Raising a lower bound with cutting planes, one fixed square at a time: 6 electrons in 5 orbitals of performic acid with its O1–C bond stretched to 1.40 Å

Performic acid (CH₂O₃, SMILES O=COO, with its heavy atoms numbered from the left), with its O1–C bond stretched from 1.20 to 1.40 Å. Bond lengths in Å: C–H5 1.10. We keep 6 electrons in 5 localized RHF/cc-pVDZ orbitals, and freeze the other 26. Filled in the mean field: 1 = s(O1), 2 = σ(C–H5), 3 = π(O1–C). Empty: 4 = π*(O1–C), 5 = σ*(C–H5).

Let a_p and b_p remove an up and a down electron from orbital p, and E_pq = a_p†a_q + b_p†b_q. Then H = Σ h_pq E_pq + ½ Σ (pq|rs) (E_pq E_rs − δ_qr E_ps) is defined by these rounded integrals, with h_pq = h_qp and (pq|rs) = (qp|rs) = (rs|pq). Any others are set to zero. That can drop small repulsion integrals, apart from their mean field, which we add to h. With that and the rounding, this H is only a model of the active space. Energies are in millihartree.
h11 = −3487, h22 = −2643, h33 = −2889, h44 = −2261, h55 = −1723, h12 = 20, h15 = −23, h25 = −208, h34 = −281
(11|11) = 857, (11|22) = 245, (11|33) = 632, (11|44) = 396, (11|55) = 252, (22|22) = 723, (22|33) = 311, (22|44) = 457, (22|55) = 646, (33|33) = 613, (33|44) = 444, (33|55) = 310, (44|44) = 527, (44|55) = 439, (55|55) = 636
(13|13) = 94, (14|14) = 35, (15|15) = 5, (23|23) = 8, (24|24) = 38, (25|25) = 153, (34|34) = 118, (35|35) = 5, (45|45) = 25
(11|15) = 21, (11|25) = 37, (11|34) = 187, (22|12) = −3, (22|15) = −11, (22|25) = 25, (22|34) = −87, (33|12) = −5, (33|15) = 10, (33|25) = 57, (33|34) = 120, (44|12) = −6, (44|25) = 106, (44|34) = −40, (55|12) = −2, (55|15) = −9, (55|25) = −3, (55|34) = −77
(12|25) = −5, (13|14) = 56, (13|24) = −3, (14|23) = 2, (14|24) = −7, (14|35) = 2, (14|45) = −4, (15|25) = 2, (15|34) = 7, (23|24) = −17, (23|35) = 5, (23|45) = −12, (24|35) = −11, (24|45) = 27, (25|34) = −28, (35|45) = −10

E₀ is the lowest energy of this finite-basis H for 6 electrons with total spin 0. ⟨H⟩ is linear in the moments γ_pq = ⟨E_pq⟩ and Γ(pq|rs) = ⟨E_pq E_rs⟩ − δ_qr γ_ps, the spin-free one- and two-electron reduced density matrices (RDMs). As H is real, we can take the state to be real, with γ_pq = γ_qp and Γ(pq|rs) = Γ(rs|pq) = Γ(qp|sr). Minimizing ⟨H⟩ over all values of the moments that meet a chosen set of necessary conditions is a semidefinite program, and gives a lower bound (the variational 2-RDM method, or bootstrap).

Our operators are the excitations E_pq, the triplet excitations M_pq = √6 b_p†a_q, the singlet pairs S_pq = b_q a_p + b_p a_q, the triplet pairs T_pq = √6 a_q a_p, the hole pairs S† and T†, and c_p = √2 a_p and c†. The square roots only clear fractions. Averaging a state over all directions of its spin leaves γ and Γ unchanged, so we always do so, for trial states too. Then γ and Γ determine the averages of our operators' products, through ⟨a_p†a_q⟩ = γ_pq/2, ⟨a_p†b_r†b_s a_q⟩ = [2Γ(pq|rs) + Γ(ps|rq)]/6 and ⟨a_p†a_r†a_s a_q⟩ = [Γ(pq|rs) − Γ(ps|rq)]/6, and the same with a and b exchanged.

The N-representability conditions that we impose are:
- Sum rules, two for the number of electrons and one for the total spin: Σ γ_pp = 6, Σ_r Γ(pq|rr) = 5γ_pq and Σ_r Γ(pr|rq) = −γ_pq.
- The square O†O has ⟨O†O⟩ ≥ 0 for every real combination O of the operators in a chosen basis, so that their moment matrix ⟨A†B⟩ is positive semidefinite. It has a block for each type of operator, and the constant 1 counts as type E. Complete blocks give the P (S, T), Q (S†, T†) and G (E, M) conditions.

For a cubic operator O, the three-body terms cancel in the anticommutator {O†, O} = O†O + OO†, which we take as its square. So ⟨{O†, O}⟩ ≥ 0 is one more condition on the same moments (Erdahl). Cubic operators in the basis get blocks of their own, with entries ⟨{A†, B}⟩. The blocks Ec and Ma hold the products E_pq c_r (spin 1/2) and M_pq a_r (spin 3/2), and if complete they give the T2 condition. Sc and Ta hold S_pq c_r (spin 1/2) and T_pq a_r (spin 3/2), and give T1. Not all are independent, as S_pq c_r + S_qr c_p + S_rp c_q = 0.

This H is small enough to diagonalize, so we do that first. To make a trial state, we take the main kets of the exact lowest state, and optimize and round their amplitudes. This trial state, which we don't normalize, gives an upper bound. In its kets, pq creates the singlet pair a_p†b_q† + a_q†b_p†, and pp creates a_p†b_p†.
ψ = 1000|11 22 33⟩ − 153|11 22 44⟩ − 85|11 33 55⟩ − 59|11 22 34⟩ − 23|11 33 44⟩ − 16|11 23 45⟩ + 14|11 44 55⟩ − 13|22 33 44⟩ + 7|11 25 34⟩ + 7|11 25 44⟩ + 6|11 34 55⟩ − 6|12 33 44⟩ − 5|11 25 33⟩ − 3|15 22 34⟩ + |12 33 55⟩ − |15 22 44⟩
Its energy is U ≈ −11331.385, and its correlation energy, counted from its first ket, is 34. The orbitals hold 2.00, 1.98, 1.95, 0.06 and 0.02 electrons, each rounded separately. By the gap we mean U minus the lower bound, and by a gain or loss a rise or fall of the lower bound. We also use E₀ to judge our progress and decide when to stop.

We start with every linear and quadratic operator in the basis. The bound is then −11333.000.

Instead of enlarging the basis, we now add cutting planes: single conditions ⟨{O†, O}⟩ ≥ 0, in which O has up to 5 terms with fixed coefficients. The most violated cut on a few operators is the lowest eigenvector of their moment matrix at the minimizer. We also try 1 − θ times that matrix plus θ times the trial state's, which favours an O that nearly annihilates ψ. The eigenvectors are scaled and rounded to integers.

If the square averages to −v at the minimizer and to s in ψ, then moving the minimizer a fraction v/(v + s) of the way to ψ satisfies the cut. So its gain has the ceiling gap × v/(v + s). At each step we search the cubic operators for small sets that give a violated cut, and shortlist up to ten by cheap estimates that use ψ. We make their cuts for θ = 0, 0.5, 0.8 and 0.95, and discard any that the minimizer satisfies. We try the rest by solving again, and keep the best. Those that we show or work through are picked afterwards: the winner, and a random sample that favours cuts from the same set. Choices are made before rounding, and ties or very near ties are broken arbitrarily. Gains, losses and computed bounds follow from the rounded gaps, so a very small gain or loss shows as zero. Moments, matrix entries, weights and other diagnostics are each rounded from unrounded values, so they can disagree in the last digits, or show as zero when small. Numbers are computed in floating point unless they are called proved. Proved bounds are rounded outwards, and the windows between them come from the printed numbers, as do percentages. By the minimizer we mean the optimal moments, taken near their analytic centre if they aren't unique.

The dual solution is a certificate: it writes ⟨H⟩ as the bound plus nonnegative terms, such as weighted squares. A term's slack is its value in ψ, so the slacks add up to the gap and show where the bound, or ψ, falls short. In a tight certificate, an operator's square can therefore have a large weight only if the operator nearly annihilates ψ. A certificate's split into squares isn't unique, so squares that we quote in different places can come from different splits.

Step 1. The gap is 1.615. We try 24 cuts, and show 9.
Terms with most slack, taking at most one from each block: the square of E23 − E13 + 0.98 E45 − 0.62 E32 + … with weight 35 has 0.59; the square of M22 + 0.44 M33 + 0.35 M55 + 0.28 M34 + … with weight 111 has 0.24.
The minimizer has Γ(23|45) = 0.024 (0.017 in ψ; coefficient −24 in ⟨H⟩, counting every term with this moment) and Γ(33|44) = 0.0090 (0.0114 in ψ). For A = E23c4, B = E24c3, C = E54c4 and D = E42c3,
⟨{A†, A}⟩ = 2γ22 − Γ(22|44) + 2Γ(23|32) + Γ(33|44) = 0.0099
⟨{A†, B}⟩ = −γ22 − Γ(23|32) − Γ(24|42) + Γ(34|43) = 0.0073, ⟨{B†, B}⟩ = 2γ22 − Γ(22|33) + 2Γ(24|42) + Γ(33|44) = 0.0069
⟨{A†, C}⟩ = Γ(23|45) = 0.0237, ⟨{B†, C}⟩ = −Γ(23|45) − Γ(25|43) = −0.0102, ⟨{C†, C}⟩ = γ55 + Γ(44|44) − Γ(44|55) = 0.058
⟨{A†, D}⟩ = −Γ(24|24) = 0.052, ⟨{B†, D}⟩ = 2Γ(24|24) = −0.103, ⟨{C†, D}⟩ = 0, ⟨{D†, D}⟩ = 2γ44 + Γ(22|33) + 2Γ(24|42) − Γ(33|44) = 3.86
In ψ, these entries are 0.0148; 0.0044, 0.0093; 0.0172, −0.0048, 0.0605; 0.044, −0.088, 0, 3.85.
θ | O | ⟨{O†, O}⟩ | in ψ | ceiling | gain
0 | 18A − 17B − 9C − D | −6.9 | 1.9 | 1.27 | 0.677
0.5 | 20A − 20B − 9C − D | −9.0 | 1.7 | 1.36 | 0.759
0.8 | 23B − 21A + 8C + D | −10 | 1.5 | 1.40 | 0.748
0.95 | 26B − 22A + 9C + D | −12 | 1.6 | 1.43 | 0.765
0.95 | 3 E32c5 + E45c2 − E45c5 | −0.075 | 0.031 | 1.14 | 0.510
0.5 | 5 M22a5 + M32a4 − M33a5 | −0.20 | 0.046 | 1.31 | 0.460
0.8 | 19 M22a5 − 15 M33a5 + 5 M32a4 + M34a5 | −6.5 | 0.58 | 1.48 | 0.521
0 | 34 M22a5 + M42a3 | −3.7 | 3.1 | 0.88 | 0.243
0.5 | 4 S23c5 − 2 S25c3 + 2 S45c2 − S22c4 | −0.23 | 0.032 | 1.42 | 0.674
We keep the square of 26 E24c3 − 22 E23c4 + 9 E54c4 + E42c3. Since E54c4 takes an electron from the nearly empty π*(O1–C), and its adjoint takes an electron from the nearly empty σ*(C–H5), both nearly annihilate ψ, and its square averages to only 0.061 there.

Step 2. The gap is 0.850. We try 27 cuts, and show 8.
Terms with most slack: the square of E13 − 0.55 E45 − 0.37 E23 + 0.34 E32 + … with weight 46 has 0.17; the square of E24c3 − 0.85 E23c4 + 0.35 E54c4 + 0.04 E42c3 with weight 62 has 0.15; the square of T34† + 0.22 T15† − 0.11 T25† + … with weight 78 has 0.07.
The minimizer has Γ(22|55) = 0.0008 (0.0018 in ψ) and Γ(24|24) = −0.052 (−0.044 in ψ; coefficient 38 in ⟨H⟩). For A = S22c5 and B = S44c5,
⟨{A†, A}⟩ = 8 − 8γ22 − 4γ55 + 4Γ(22|22) + 4Γ(22|55) = 0.00122
⟨{A†, B}⟩ = 4Γ(24|24) = −0.210, ⟨{B†, B}⟩ = 8 − 8γ44 − 4γ55 + 4Γ(44|44) + 4Γ(44|55) = 7.70
In ψ, these entries are 0.004213; −0.1768, 7.69.
θ | O | ⟨{O†, O}⟩ | in ψ | ceiling | gain
0 | 31A + B | −4.1 | 0.78 | 0.71 | 0.151
0.5 | 35A + B | −5.5 | 0.47 | 0.78 | 0.187
0.8 | 38A + B | −6.5 | 0.34 | 0.81 | 0.193
0.95 | 40A + B | −7.1 | 0.29 | 0.82 | 0.188
0.8 | 6 M33a4 + 5 M32a5 − 5 M43a4 − 3 M22a4 + 2 M23a5 | −0.56 | 0.045 | 0.79 | 0.253
0.5 | 4 M22a5 + 4 M23a4 + M32a4 | −0.11 | 0.010 | 0.78 | 0.172
0.8 | 5 S22c5 + 2 S23c4 − 2 S24c3 − S33c5 | −0.20 | 0.025 | 0.76 | 0.179
0 | 3 S22c5 + S34c5 | −0.032 | 0.0060 | 0.72 | 0.080
We keep the square of 6 M33a4 + 5 M32a5 − 5 M43a4 − 3 M22a4 + 2 M23a5. Since M32a5 takes an electron from the nearly empty σ*(C–H5), and its adjoint puts an electron into the nearly full σ(C–H5), both nearly annihilate ψ, and its square averages to only 0.0033 there.

Step 3. The gap is 0.597. We try 20 cuts, and show 7.
Terms with most slack: the square of E25 − 0.38 E55 − 0.33 E22 + 0.56 + … with weight 223 has 0.12; the square of S34† − 0.53 S25† + 0.38 S11† + 0.33 S15† + … with weight 49 has 0.06.
The minimizer has γ55 = 0.0170 (0.0162 in ψ) and Γ(24|24) = −0.050 (−0.044 in ψ; coefficient 38 in ⟨H⟩). For A = S22c5 and B = S44c5,
⟨{A†, A}⟩ = 8 − 8γ22 − 4γ55 + 4Γ(22|22) + 4Γ(22|55) = 0.00087
⟨{A†, B}⟩ = 4Γ(24|24) = −0.1992, ⟨{B†, B}⟩ = 8 − 8γ44 − 4γ55 + 4Γ(44|44) + 4Γ(44|55) = 7.705
In ψ, these entries are 0.004213; −0.1768, 7.69.
θ | O | ⟨{O†, O}⟩ | in ψ | ceiling | gain
0 | 32A + B | −4.2 | 0.69 | 0.51 | 0.073
0.5 | 36A + B | −5.5 | 0.42 | 0.55 | 0.100
0.8 | 39A + B | −6.5 | 0.31 | 0.57 | 0.114
0.95 | 40A + B | −6.8 | 0.29 | 0.57 | 0.118
0.8 | 39 M23a4 + M42a3 | −3.7 | 0.38 | 0.54 | 0.045
0.5 | 3 S22c5 + S34c5 | −0.031 | 0.0060 | 0.50 | 0.068
0.8 | 20 S55c2 − 6 S44c2 − S33c2 | −2.5 | 0.27 | 0.54 | 0.066
We keep the square of 40 S22c5 + S44c5. To see why S22c5 and S44c5 go together, note that (S22c5)†|11 33 44⟩ = (S44c5)†|11 22 33⟩. These kets have amplitudes −23 and 1000 in ψ, so they cancel in the adjoint of S22c5 + 0.023 S44c5. Its square averages to 0.00015 in ψ, against 0.0042 for S22c5 alone.

Step 4. The gap is 0.479. We try 21 cuts, and show 6.
Slack in each block or other part of the certificate, leaving out any that rounds to zero: E 0.147, M 0.052, S 0.027, S† 0.073, T† 0.070, cuts 0.110.
The minimizer has Γ(23|45) = 0.0187 (0.0172 in ψ; coefficient −24 in ⟨H⟩) and γ34 = −0.0993 (−0.0967 in ψ; coefficient −562 in ⟨H⟩). For A = M22a5, B = M32a4 and C = M42a4,
⟨{A†, A}⟩ = 3γ22 − 3Γ(22|22) − Γ(22|55) − 2Γ(25|52) = 0.00208
⟨{A†, B}⟩ = −2Γ(23|45) − Γ(25|43) = −0.0236, ⟨{B†, B}⟩ = 3γ33 − 2Γ(22|33) + Γ(22|44) − Γ(23|32) − Γ(24|42) − 2Γ(33|44) − Γ(34|43) = 0.1687
⟨{A†, C}⟩ = −2Γ(24|45) − Γ(25|44) = 0.0062, ⟨{B†, C}⟩ = 3γ34 − 2Γ(22|34) − Γ(23|42) − 3Γ(34|44) = −0.0598, ⟨{C†, C}⟩ = 3γ44 − Γ(22|44) − 2Γ(24|42) − 3Γ(44|44) = 0.0274
In ψ, these entries are 0.0032; −0.0220, 0.177; 0.0060, −0.0566, 0.026.
θ | O | ⟨{O†, O}⟩ | in ψ | ceiling | gain
0 | 4A + B + C | −0.029 | 0.013 | 0.33 | 0.045
0.5 | 5A + B + C | −0.046 | 0.010 | 0.39 | 0.095
0.95 | 18A + 3B + 2C | −0.52 | 0.11 | 0.40 | 0.115
0.5 | 7 M22a5 + M32a4 | −0.060 | 0.025 | 0.34 | 0.084
0.95 | 3 S24c5 + S25c3 | −0.014 | 0.0018 | 0.42 | 0.009
0.5 | 21 S24c5 + S55c3 | −0.54 | 0.079 | 0.42 | 0.018
We keep the square of 18 M22a5 + 3 M32a4 + 2 M42a4.

Step 5. The gap is 0.364. We try 21 cuts, and show 7.
The minimizer has Γ(23|42) = 0.0979 (0.0965 in ψ; coefficient −34 in ⟨H⟩) and γ34 = −0.0980 (−0.0967 in ψ; coefficient −562 in ⟨H⟩). For A = S24c5, B = S23c5 and C = S25c4,
⟨{A†, A}⟩ = 4 − 2γ22 − 2γ44 − 2γ55 + 2Γ(22|44) + Γ(22|55) + 2Γ(24|42) + Γ(44|55) = −0.0005
⟨{A†, B}⟩ = −2γ34 + 2Γ(22|34) + 2Γ(23|42) + Γ(34|55) = 0.0020, ⟨{B†, B}⟩ = 4 − 2γ22 − 2γ33 − 2γ55 + 2Γ(22|33) + Γ(22|55) + 2Γ(23|32) + Γ(33|55) = 0.007
⟨{A†, C}⟩ = −2 + γ22 + γ44 + γ55 − Γ(22|44) − Γ(22|55) − Γ(24|42) − Γ(25|52) + Γ(45|54) = 0.0011, ⟨{B†, C}⟩ = γ34 − Γ(22|34) − Γ(23|42) + Γ(35|54) = −0.0015, ⟨{C†, C}⟩ = 4 − 2γ22 − 2γ44 − 2γ55 + Γ(22|44) + 2Γ(22|55) + 2Γ(25|52) + Γ(44|55) = 0.005
In ψ, these entries are 0.00049; 0.00112, 0.006; 0.00073, −0.0011, 0.0041.
θ | O | ⟨{O†, O}⟩ | in ψ | ceiling | gain
0 | 3A − B − C | −0.014 | 0.0012 | 0.34 | 0.006
0.8 | 4A − B − C | −0.024 | 0.0009 | 0.35 | 0.008
0 | 5 M23a4 − 4 M42a4 − 4 M53a4 − 2 M44a5 − M32a4 | −0.078 | 0.046 | 0.229 | 0.013
0.5 | 12 M32a3 − 7 M53a4 − 4 M42a4 − 3 M44a5 − M42a3 | −0.33 | 0.14 | 0.256 | 0.017
0.95 | 40 S25c3 + 29 S33c4 + 17 S25c4 − 2 S11c4 − S55c4 | −3.4 | 1.2 | 0.269 | 0.008
0.95 | 8 S22c5 + 3 S34c5 + 2 S55c2 | −0.040 | 0.029 | 0.211 | 0.006
0.8 | 40 S34c5 + 28 S55c2 − 2 S44c5 − S33c2 | −2.6 | 2.9 | 0.172 | 0.008
We keep the square of 12 M32a3 − 7 M53a4 − 4 M42a4 − 3 M44a5 − M42a3. Note that M32a3|11 22 34⟩ = −M42a3|11 22 33⟩. These kets have amplitudes −59 and 1000 in ψ, so they cancel in M32a3 − 0.059 M42a3. Its square averages to 0.00077 in ψ, against 0.021 for M32a3 alone.

Step 6. The gap is 0.347. We try 24 cuts, and show 8.
Slack by part: E 0.137, M 0.043, S 0.013, S† 0.028, T† 0.031, cuts 0.095.
The minimizer has γ44 = 0.0560 (0.0554 in ψ) and Γ(45|54) = −0.0001 (0.0008 in ψ; coefficient 25 in ⟨H⟩). For A = S24c5, B = S45c2 and C = S55c3,
⟨{A†, A}⟩ = 4 − 2γ22 − 2γ44 − 2γ55 + 2Γ(22|44) + Γ(22|55) + 2Γ(24|42) + Γ(44|55) = −0.00032
⟨{A†, B}⟩ = −2 + γ22 + γ44 + γ55 − Γ(22|44) − Γ(24|42) + Γ(25|52) − Γ(44|55) − Γ(45|54) = −0.00052, ⟨{B†, B}⟩ = 4 − 2γ22 − 2γ44 − 2γ55 + Γ(22|44) + Γ(22|55) + 2Γ(44|55) + 2Γ(45|54) = 0.0055
⟨{A†, C}⟩ = −2Γ(23|45) − 2Γ(25|43) = −0.00985, ⟨{B†, C}⟩ = 2Γ(23|45) = 0.0363, ⟨{C†, C}⟩ = 8 − 4γ33 − 8γ55 + 4Γ(33|55) + 4Γ(55|55) = 0.261
In ψ, these entries are 0.000492; −0.001226, 0.00603; −0.00954, 0.03438, 0.2626.
θ | O | ⟨{O†, O}⟩ | in ψ | ceiling | gain
0 | 9A − 5B + C | −0.12 | 0.048 | 0.248 | 0.007
0.5 | 12A − 4B + C | −0.17 | 0.044 | 0.276 | 0.008
0.8 | 17A − 2B + C | −0.25 | 0.050 | 0.289 | 0.006
0.95 | 21A − B + C | −0.34 | 0.068 | 0.289 | 0.006
0.5 | 25 M43a4 + 3 M52a4 − M23a5 | −0.60 | 0.23 | 0.251 | 0.009
0.95 | 10 M43a4 + M52a4 | −0.068 | 0.054 | 0.193 | 0.003
0.95 | 40 S22c5 − 4 S34c5 + S44c5 | −0.50 | 0.47 | 0.179 | 0.003
0.8 | 23 S24c5 + S55c3 | −0.36 | 0.084 | 0.281 | 0.005
We keep the square of 25 M43a4 + 3 M52a4 − M23a5.

Step 7. The gap is 0.338. We try 22 cuts, and show 7.
Terms with most slack: the square of E25 + 0.31 E34 − 0.3 E12 + 0.34 + … with weight 307 has 0.08; the square of M22a5 + 0.17 M32a4 + 0.11 M42a4 with weight 105 has 0.034; the square of T34† − 0.56 T25† − 0.04 T12† + … with weight 42 has 0.025.
The minimizer has Γ(23|42) = 0.0978 (0.0965 in ψ; coefficient −34 in ⟨H⟩) and γ44 = 0.0560 (0.0554 in ψ). For A = S24c5, B = S35c2 and C = S25c4,
⟨{A†, A}⟩ = 4 − 2γ22 − 2γ44 − 2γ55 + 2Γ(22|44) + Γ(22|55) + 2Γ(24|42) + Γ(44|55) = 0.0001
⟨{A†, B}⟩ = γ34 − Γ(22|34) − Γ(23|42) − Γ(34|55) − Γ(35|54) = −0.000253, ⟨{B†, B}⟩ = 4 − 2γ22 − 2γ33 − 2γ55 + Γ(22|33) + Γ(22|55) + 2Γ(33|55) + 2Γ(35|53) = 0.00002
⟨{A†, C}⟩ = −2 + γ22 + γ44 + γ55 − Γ(22|44) − Γ(22|55) − Γ(24|42) − Γ(25|52) + Γ(45|54) = 0.00115, ⟨{B†, C}⟩ = γ34 + Γ(23|42) − Γ(34|55) − Γ(35|54) = 0.00138, ⟨{C†, C}⟩ = 4 − 2γ22 − 2γ44 − 2γ55 + Γ(22|44) + 2Γ(22|55) + 2Γ(25|52) + Γ(44|55) = 0.0044
In ψ, these entries are 0.000492; −0.000006, 0.000492; 0.000734, 0.001101, 0.00407.
θ | O | ⟨{O†, O}⟩ | in ψ | ceiling | gain
0 | 2A + 2B − C | −0.0073 | 0.00062 | 0.31 | 0.003
0.8 | 5B + 4A − 2C | −0.036 | 0.0024 | 0.32 | 0.003
0.95 | 5B + 3A − 2C | −0.030 | 0.0020 | 0.32 | 0.003
0.5 | 22 M44a5 − 14 M33a5 + 10 M42a4 + 7 M32a4 + 2 M34a5 | −0.86 | 0.21 | 0.272 | 0.017
0.8 | 36 M44a5 + 7 M42a4 + 4 M32a4 + 2 M34a5 | −1.1 | 0.19 | 0.288 | 0.007
0.8 | 19 S35c4 + 7 S22c5 − 7 S34c5 − S33c5 + S44c5 | −0.49 | 0.047 | 0.31 | 0.006
0.8 | 15 S35c4 + 12 S22c5 − 5 S34c5 + S44c5 | −0.36 | 0.072 | 0.282 | 0.006
We keep the square of 22 M44a5 − 14 M33a5 + 10 M42a4 + 7 M32a4 + 2 M34a5. Note that (M44a5)†|11 22 34⟩ = (M34a5)†|11 22 33⟩. These kets have amplitudes −59 and 1000 in ψ, so they cancel in the adjoint of M44a5 + 0.059 M34a5. Its square averages to 0.00077 in ψ, against 0.021 for M44a5 alone.

Step 8. The gap is 0.321. We try 20 cuts, and show 7.
The minimizer has γ34 = −0.0953 (−0.0967 in ψ; coefficient −562 in ⟨H⟩) and Γ(34|44) = 0.0174 (0.0179 in ψ; coefficient −80 in ⟨H⟩). For A = M33a4, B = M54a5, C = M43a4, D = M23a5 and F = M52a4,
⟨{A†, A}⟩ = 3γ33 − 3Γ(33|33) − Γ(33|44) − 2Γ(34|43) = 0.0030
⟨{A†, B}⟩ = Γ(33|55) + 2Γ(35|53) = −0.00176, ⟨{B†, B}⟩ = 3γ55 − Γ(44|55) − 2Γ(45|54) − 3Γ(55|55) = 0.00075
⟨{A†, C}⟩ = 3γ34 − 3Γ(33|34) − 3Γ(34|44) = 0.0006, ⟨{B†, C}⟩ = Γ(34|55) + 2Γ(35|54) = −0.00082, ⟨{C†, C}⟩ = 3γ44 − Γ(33|44) − 2Γ(34|43) − 3Γ(44|44) = 0.0033
⟨{A†, D}⟩ = −2Γ(23|45) − Γ(25|43) = −0.0244, ⟨{B†, D}⟩ = −Γ(23|45) − 2Γ(25|43) = 0.0064, ⟨{C†, D}⟩ = −2Γ(24|45) − Γ(25|44) = 0.0068, ⟨{D†, D}⟩ = 3γ22 − 2Γ(22|33) − 2Γ(22|55) − Γ(23|32) − Γ(25|52) + Γ(33|55) − Γ(35|53) = 0.195
⟨{A†, F}⟩ = −2Γ(23|35) − Γ(25|33) = −0.0064, ⟨{B†, F}⟩ = Γ(24|45) − Γ(25|44) + 3Γ(25|55) = 0.0128, ⟨{C†, F}⟩ = −2Γ(23|45) − Γ(25|43) = −0.0244, ⟨{D†, F}⟩ = 0, ⟨{F†, F}⟩ = 3γ55 + Γ(22|44) − 2Γ(22|55) − Γ(24|42) − Γ(25|52) − 2Γ(44|55) − Γ(45|54) = 0.196
In ψ, these entries are 0.002952; −0.0012917, 0.0011014; 0, −0.001107, 0.00295; −0.02196, 0.007646, 0.0060, 0.197; −0.0060, 0.01125, −0.02196, 0, 0.1982.
θ | O | ⟨{O†, O}⟩ | in ψ | ceiling | gain
0 | 7A + 7B − 6C + D − F | −0.18 | 0.057 | 0.244 | 0.010
0.5 | 8A + 8B − 6C + D − F | −0.22 | 0.053 | 0.259 | 0.009
0.8 | 14B + 11A − 5C + D − F | −0.40 | 0.068 | 0.274 | 0.005
0.95 | 40B + 21A + 7C + D − F | −1.0 | 0.25 | 0.257 | 0.001
0.8 | 13 M22a5 + 8 M52a5 − 4 M32a3 + 3 M32a4 + M43a5 | −0.26 | 0.067 | 0.255 | 0.022
0.95 | 20 M54a5 + 9 M33a4 − M52a4 | −0.29 | 0.071 | 0.258 | 0.001
0.95 | 40 S24c5 − 32 S23c5 + 19 S33c4 − S11c4 − S55c4 | −0.92 | 2.1 | 0.098 | 0.001
We keep the square of 13 M22a5 + 8 M52a5 − 4 M32a3 + 3 M32a4 + M43a5.

Step 9. The gap is 0.299. We try 16 cuts, and show 6.
For A = S22c5, B = S11c5 and C = S44c5,
⟨{A†, A}⟩ = 8 − 8γ22 − 4γ55 + 4Γ(22|22) + 4Γ(22|55) = 0.002556
⟨{A†, B}⟩ = 4Γ(12|12) = 0.0043, ⟨{B†, B}⟩ = 8 − 8γ11 − 4γ55 + 4Γ(11|11) + 4Γ(11|55) = 0.066
⟨{A†, C}⟩ = 4Γ(24|24) = −0.14732, ⟨{B†, C}⟩ = 4Γ(14|14) = −0.1056, ⟨{C†, C}⟩ = 8 − 8γ44 − 4γ55 + 4Γ(44|44) + 4Γ(44|55) = 7.696
In ψ, these entries are 0.004213; 0.0023, 0.07; −0.1768, −0.100, 7.69.
θ | O | ⟨{O†, O}⟩ | in ψ | ceiling | gain
0 | 40A − B + C | −0.067 | 0.37 | 0.046 | 0.002
0 | 4 M53a5 + 3 M42a5 − 3 M43a4 + 2 M22a4 − M52a4 | −0.066 | 0.011 | 0.256 | 0.005
0 | 6 M53a5 + 4 M42a5 + 3 M22a4 − M52a4 | −0.081 | 0.014 | 0.255 | 0.005
0.5 | 40 M33a5 + 33 M23a4 − 11 M32a4 − 2 M34a5 + M42a3 | −2.2 | 3.2 | 0.122 | 0.001
0.5 | 34 S22c5 + 16 S34c2 + 3 S33c5 + S33c2 + S44c5 | −1.3 | 0.35 | 0.236 | 0.009
0 | 26 S45c3 − 23 S55c2 − 20 S34c5 − 5 S44c2 + 2 S44c5 | −2.9 | 0.64 | 0.245 | 0.005
We keep the square of 34 S22c5 + 16 S34c2 + 3 S33c5 + S33c2 + S44c5. Note that S34c2|11 22 34⟩ = S33c2|11 22 33⟩. These kets have amplitudes −59 and 1000 in ψ, so they cancel in S34c2 + 0.059 S33c2. Its square averages to 0.0044 in ψ, against 0.031 for S34c2 alone.

Step 10. The gap is 0.290. We try 23 cuts, and show 7.
The minimizer has Γ(35|53) = −0.0159 (−0.0155 in ψ; coefficient 5 in ⟨H⟩). For A = S35c2 and B = S22c4,
⟨{A†, A}⟩ = 4 − 2γ22 − 2γ33 − 2γ55 + Γ(22|33) + Γ(22|55) + 2Γ(33|55) + 2Γ(35|53) = 0.00004
⟨{A†, B}⟩ = −2Γ(23|45) − 2Γ(25|43) = −0.0104, ⟨{B†, B}⟩ = 8 − 8γ22 − 4γ44 + 4Γ(22|22) + 4Γ(22|44) = 0.265
In ψ, these entries are 0.000492; −0.00954, 0.264.
θ | O | ⟨{O†, O}⟩ | in ψ | ceiling | gain
0 | 21A + B | −0.15 | 0.080 | 0.189 | 0.001
0.5 | 23A + B | −0.19 | 0.085 | 0.200 | 0.001
0.8 | 24A + B | −0.21 | 0.089 | 0.204 | 0.001
0.5 | 8 M11a5 + 8 M22a5 + M32a4 | −0.014 | 0.015 | 0.140 | 0.005
0.8 | 25 M44a5 + 24 M33a5 − 13 M23a4 − 5 M22a5 − 5 M32a4 | −0.37 | 0.056 | 0.252 | 0.007
0 | 32 S25c4 − 14 S33c4 + 4 S22c4 + 3 S55c3 − 2 S12c4 | −0.57 | 0.33 | 0.184 | 0.004
0 | 15 S35c4 + 11 S22c5 − 6 S34c5 + S44c5 | −0.25 | 0.10 | 0.207 | 0.003
We keep the square of 25 M44a5 + 24 M33a5 − 13 M23a4 − 5 M22a5 − 5 M32a4.

Step 11. The gap is 0.283. We try 15 cuts, and show 6.
The minimizer has Γ(15|33) = −0.010 (0.001 in ψ; coefficient 20 in ⟨H⟩) and Γ(33|55) = 0.02997 (0.02966 in ψ). For A = M53a5, B = M32a5, C = M23a5, D = M52a4 and F = M13a5,
⟨{A†, A}⟩ = 3γ55 − Γ(33|55) − 2Γ(35|53) − 3Γ(55|55) = 0.00690
⟨{A†, B}⟩ = −3Γ(23|53) = 0.00061, ⟨{B†, B}⟩ = 3γ33 − 2Γ(22|33) + Γ(22|55) − Γ(23|32) − Γ(25|52) − 2Γ(33|55) − Γ(35|53) = 0.00217
⟨{A†, C}⟩ = 3γ25 − Γ(23|35) − 2Γ(25|33) − 3Γ(25|55) = −0.0191, ⟨{B†, C}⟩ = −3Γ(23|23) = −0.0169, ⟨{C†, C}⟩ = 3γ22 − 2Γ(22|33) − 2Γ(22|55) − Γ(23|32) − Γ(25|52) + Γ(33|55) − Γ(35|53) = 0.196
⟨{A†, D}⟩ = Γ(23|45) − Γ(25|43) = 0.0307, ⟨{B†, D}⟩ = −3Γ(35|45) = −0.0005, ⟨{C†, D}⟩ = 0, ⟨{D†, D}⟩ = 3γ55 + Γ(22|44) − 2Γ(22|55) − Γ(24|42) − Γ(25|52) − 2Γ(44|55) − Γ(45|54) = 0.197
⟨{A†, F}⟩ = 3γ15 − Γ(13|35) − 2Γ(15|33) − 3Γ(15|55) = 0.0039, ⟨{B†, F}⟩ = −3Γ(13|23) = 0.0067, ⟨{C†, F}⟩ = 3γ12 − 2Γ(12|33) − 2Γ(12|55) − Γ(13|32) − Γ(15|52) = 0.002, ⟨{D†, F}⟩ = 0, ⟨{F†, F}⟩ = 3γ11 − 2Γ(11|33) − 2Γ(11|55) − Γ(13|31) − Γ(15|51) + Γ(33|55) − Γ(35|53) = 0.16
In ψ, these entries are 0.00664; 0.000963, 0.00332; −0.01725, −0.0203, 0.197; 0.0296, −0.0008, 0, 0.198; 0.0019, 0.0053, 0.001, 0, 0.16.
θ | O | ⟨{O†, O}⟩ | in ψ | ceiling | gain
0 | 18A + 16B + 3C − 3D − F | −0.48 | 0.095 | 0.236 | 0.007
0.5 | 33A + 28B + 6C − 5D − 2F | −1.6 | 0.23 | 0.247 | 0.008
0.8 | 40A + 33B + 7C − 6D − 2F | −2.3 | 0.24 | 0.256 | 0.008
0.95 | 40A + 32B + 7C − 6D − 2F | −2.2 | 0.24 | 0.255 | 0.007
0.8 | 28 M22a5 − 24 M23a4 + 6 M32a4 − M42a3 | −0.55 | 0.31 | 0.181 | 0.006
0 | 37 S33c4 − 32 S23c5 + 30 S35c2 − 3 S11c4 − S55c4 | −2.1 | 1.8 | 0.152 | 0.005
We keep the square of 33 M53a5 + 28 M32a5 + 6 M23a5 − 5 M52a4 − 2 M13a5.

Steps 12 to 20, showing only what we keep:
step | gap | θ | O | ⟨{O†, O}⟩ | in ψ | ceiling | gain
12 | 0.275 | 0.8 | 40 S22c5 − 11 S12c5 + S44c5 | −0.72 | 0.13 | 0.233 | 0.024
13 | 0.251 | 0.5 | 15 M33a5 + 15 M44a5 − 2 M32a4 | −0.041 | 0.055 | 0.107 | 0.005
14 | 0.246 | 0.5 | 21 M22a5 − 10 M13a4 + 3 M32a4 − M31a4 | −0.15 | 0.077 | 0.163 | 0.014
15 | 0.232 | 0 | 10 S24c5 − 8 S23c5 + S22c4 | −0.087 | 0.040 | 0.159 | 0.001
16 | 0.231 | 0 | 40 M33a4 − 29 M22a4 + 21 M53a5 + 10 M23a5 − M52a3 | −1.7 | 1.9 | 0.109 | 0.006
17 | 0.225 | 0.5 | 40 M42a5 + 15 M32a5 + M23a5 − M24a5 | −0.67 | 0.62 | 0.117 | 0.004
18 | 0.221 | 0.95 | 40 M42a4 + 39 M32a3 − 11 M44a5 − 9 M43a5 − 3 M52a5 | −0.52 | 0.023 | 0.212 | 0.003
19 | 0.218 | 0.8 | 40 M32a5 − 36 M33a4 + 15 M22a4 − 6 M53a5 + M52a3 | −1.3 | 0.38 | 0.169 | 0.008
20 | 0.210 | 0.95 | 40 M42a5 − 14 M54a5 − M24a5 + M52a4 | −0.39 | 0.54 | 0.088 | 0.003

With 20 cuts, the bound is −11331.592 and the gap is 0.207. We stop here, because our limited search finds no candidate that gains much, though a wider one might. These are the cuts' weights in the final certificate, and what each is now worth:
step | gain when added | weight now | loss if removed now
1 | 0.765 | 0 | 0.000
2 | 0.253 | 0 | 0.000
3 | 0.118 | 0 | 0.000
4 | 0.115 | 0 | 0.000
5 | 0.017 | 0 | 0.000
6 | 0.009 | 0 | 0.000
7 | 0.017 | 0.054 | 0.039
8 | 0.022 | 0.15 | 0.015
9 | 0.009 | 0 | 0.000
10 | 0.007 | 0.050 | 0.009
11 | 0.008 | 0.0058 | 0.003
12 | 0.024 | 0.050 | 0.019
13 | 0.005 | 0 | 0.000
14 | 0.014 | 0.13 | 0.011
15 | 0.001 | 0.095 | 0.005
16 | 0.006 | 0 | 0.000
17 | 0.004 | 0.0089 | 0.002
18 | 0.003 | 0.012 | 0.005
19 | 0.008 | 0.011 | 0.010
20 | 0.003 | 0.014 | 0.003
Putting the cuts' terms into the basis instead (39 more operators), so that the solver can choose the coefficients, leaves a gap of 0.123.

For comparison, we can always take the most violated cut that we find, with θ = 0. To offset the factors √6, we divide the violations in blocks Ma and Ta by 1.5 before comparing them. That gives these cuts and gaps: 12 S55c2 − 5 S44c2 − S33c2 → 1.412; 4 S45c2 − 3 S24c5 − S55c3 → 1.055; 15 S55c2 − 9 S35c4 + 9 S45c3 − 8 S44c2 − S33c2 → 0.686; 2 S22c5 − S24c3 + S34c5 + S55c2 → 0.603; 4 S25c4 − 4 S33c4 − 4 S45c2 + S22c4 + S55c3 → 0.566; 7 S24c5 − 6 S23c5 − 3 S45c2 + S22c4 → 0.486; 12 S22c5 − 8 S34c5 + 8 S45c3 − 2 S44c2 + S44c5 → 0.437; 7 S22c5 − 6 S45c3 − 3 S34c2 + 2 S44c2 → 0.423; 25 S55c2 + 13 S22c5 − 6 S44c2 − 2 S33c5 − S33c2 → 0.396; 40 S22c5 + 8 S25c1 + S44c5 → 0.370. After as many cuts, the search above had 0.283.

Completing every cubic block would leave a gap of 0.031.

The sum-of-squares certificate for the conditions that we chose, rounded to rational numbers and verified in exact arithmetic, proves E₀ ≥ −11331.592.

With the trial state, we have proved −11331.592 ≤ E₀ ≤ −11331.385, a window of 0.207, or 0.61% of ψ's correlation energy. Our earlier diagonalization gave E₀ ≈ −11331.415, so the lower bound is off by 0.177 and the upper by 0.030.